Random springs in a harmonic ABB chain: the zero-point energy

Atoms of mass 1 (A) and 2 (B) on the infinite ABB chain (the pattern A, B, B repeats) have one displacement x each. An A site (1/3 of all) has 2 AB bonds, and a B site has 1 AB bond and 1 BB bond. A bond costs ½K(x_i − x_j)², with K = 2 (AB) and 1 (BB). Independently, with probability 1/3, each bond has its stiffness multiplied by 4.
Bound the quantum ground-state energy per atom, e, with ħ = 1.

Bounds and ranges, including those in percent, are rounded outwards (lower ends down, upper ends up). Gaps and other percentages come from the printed bounds.

Let ξ = 1 or 4 be the factor on a bond's stiffness, so that ξ_k = ⟨ξᵏ⟩ = 2, 6, 22, 86, 342. With D the force-constant matrix in mass-weighted coordinates, e = ½ tr √D per atom. This is 0.66490 to 0.66495 if every ξ = 1, and 1.32980 to 1.32990 if every ξ = 4. It is jointly concave in the ξ's and, as a trace norm, jointly convex in their square roots. By Jensen's inequality, the uniform crystal with ξ = 2 gives e ≤ 0.9404, and that with ξ = 16/9 = ⟨√ξ⟩² gives e ≥ 0.8865. The latter is also the energy of two pure domains, up to rounding.

At most μ₀ = 1 mode per atom can have ω > 0. The moments μ_k = tr Dᵏ per atom are sums over closed walks on the springs. Staying on one has the weight K(1/m_i + 1/m_j), and stepping to another at the same atom ±K/m. Using one bond j times brings a factor ξ_j:
μ₁ = (7/3)ξ₁ = 14/3
μ₂ = (19/3)ξ₂ + (10/3)ξ₁² = 154/3
μ₃ = (55/3)ξ₃ + 28ξ₁ξ₂ = 2218/3
μ₄ = (163/3)ξ₄ + (328/3)ξ₁ξ₃ + 63ξ₂² + (17/3)ξ₁²ξ₂ = 35662/3
μ₅ = (487/3)ξ₅ + (1220/3)ξ₁ξ₄ + (1630/3)ξ₂ξ₃ + (245/6)ξ₁²ξ₃ + (175/6)ξ₁ξ₂² = 202878

Now 2e sums ω over the modes, and μ_k sums ω²ᵏ. By Hölder's inequality, e ≤ ½√(μ₀μ₁) ≤ 1.0802 and e ≥ ½√(μ₁³/μ₂) ≥ 0.7035. Polynomials that are nonnegative for ω ≥ 0 and have no odd power beyond ω, summed over the modes, do better:
(ω − 1.5)²(ω − 4)²(ω² + 11ω + 36.25) = ω⁶ − 42.5ω⁴ + 841.5625ω² − 1996.5ω + 1305 ≥ 0, so 3993e ≤ 1305μ₀ + 841.5625μ₁ − 42.5μ₂ + μ₃, or e ≤ 0.9492.
ω(ω − 2)²(ω − 4)²(11ω³ + 132ω² + 556ω + 864) = 11ω⁸ − 456ω⁶ + 6576ω⁴ − 47360ω² + 55296ω ≥ 0, so 110592e ≥ 47360μ₁ − 6576μ₂ + 456μ₃ − 11μ₄, or e ≥ 0.8121.

Such polynomials with n double roots need the moments up to μ_2n, and the best roots are Gauss nodes. The moments are exact, from an expansion in the fluctuations of ξ with the listed number of terms.
n | μ_2n/μ_(2n−1) | terms | e ≥ | e ≤ | gap/upper bound | seconds from n − 1 to n
2 | 16.1 | 48 | 0.815 | 0.948 | 14% | 0.002
3 | 17.8 | 128 | 0.849 | 0.923 | 8.0% | 0.002
4 | 18.8 | 312 | 0.873 | 0.908 | 3.9% | 0.002
5 | 19.5 | 712 | 0.8780 | 0.9021 | 2.7% | 0.004
6 | 19.9 | 1568 | 0.8822 | 0.9000 | 2.0% | 0.005
8 | 20.2 | 7072 | 0.8871 | 0.8974 | 1.1% | 0.02
10 | 20.2 | 30208 | 0.8891 | 0.8961 | 0.78% | 0.1
12 | 20.3 | 125312 | 0.8904 | 0.8953 | 0.55% | 0.6
14 | 20.3 | 511488 | 0.8911 | 0.8948 | 0.41% | 2
16 | 20.3 | 2068992 | 0.89172 | 0.89452 | 0.31% | 9
In all, 0.89172 ≤ e ≤ 0.89452.

The random mixture lies 0.5% to 1.0% above two pure domains. At other probabilities, with n = 15:
probability | μ₁ | μ₂ | e ≥ | e ≤ | excess over domains
0.1 | 91/30 | 322/15 | 0.7321 | 0.7353 | 0.08% to 0.54%
0.25 | 49/12 | 967/24 | 0.8349 | 0.8381 | 0.4% to 0.9%
0.5 | 35/6 | 224/3 | 1.00355 | 1.00648 | 0.6% to 1.0%
0.75 | 91/12 | 2707/24 | 1.16832 | 1.17084 | 0.4% to 0.7%
0.9 | 259/30 | 2062/15 | 1.26507 | 1.26728 | 0.1% to 0.4%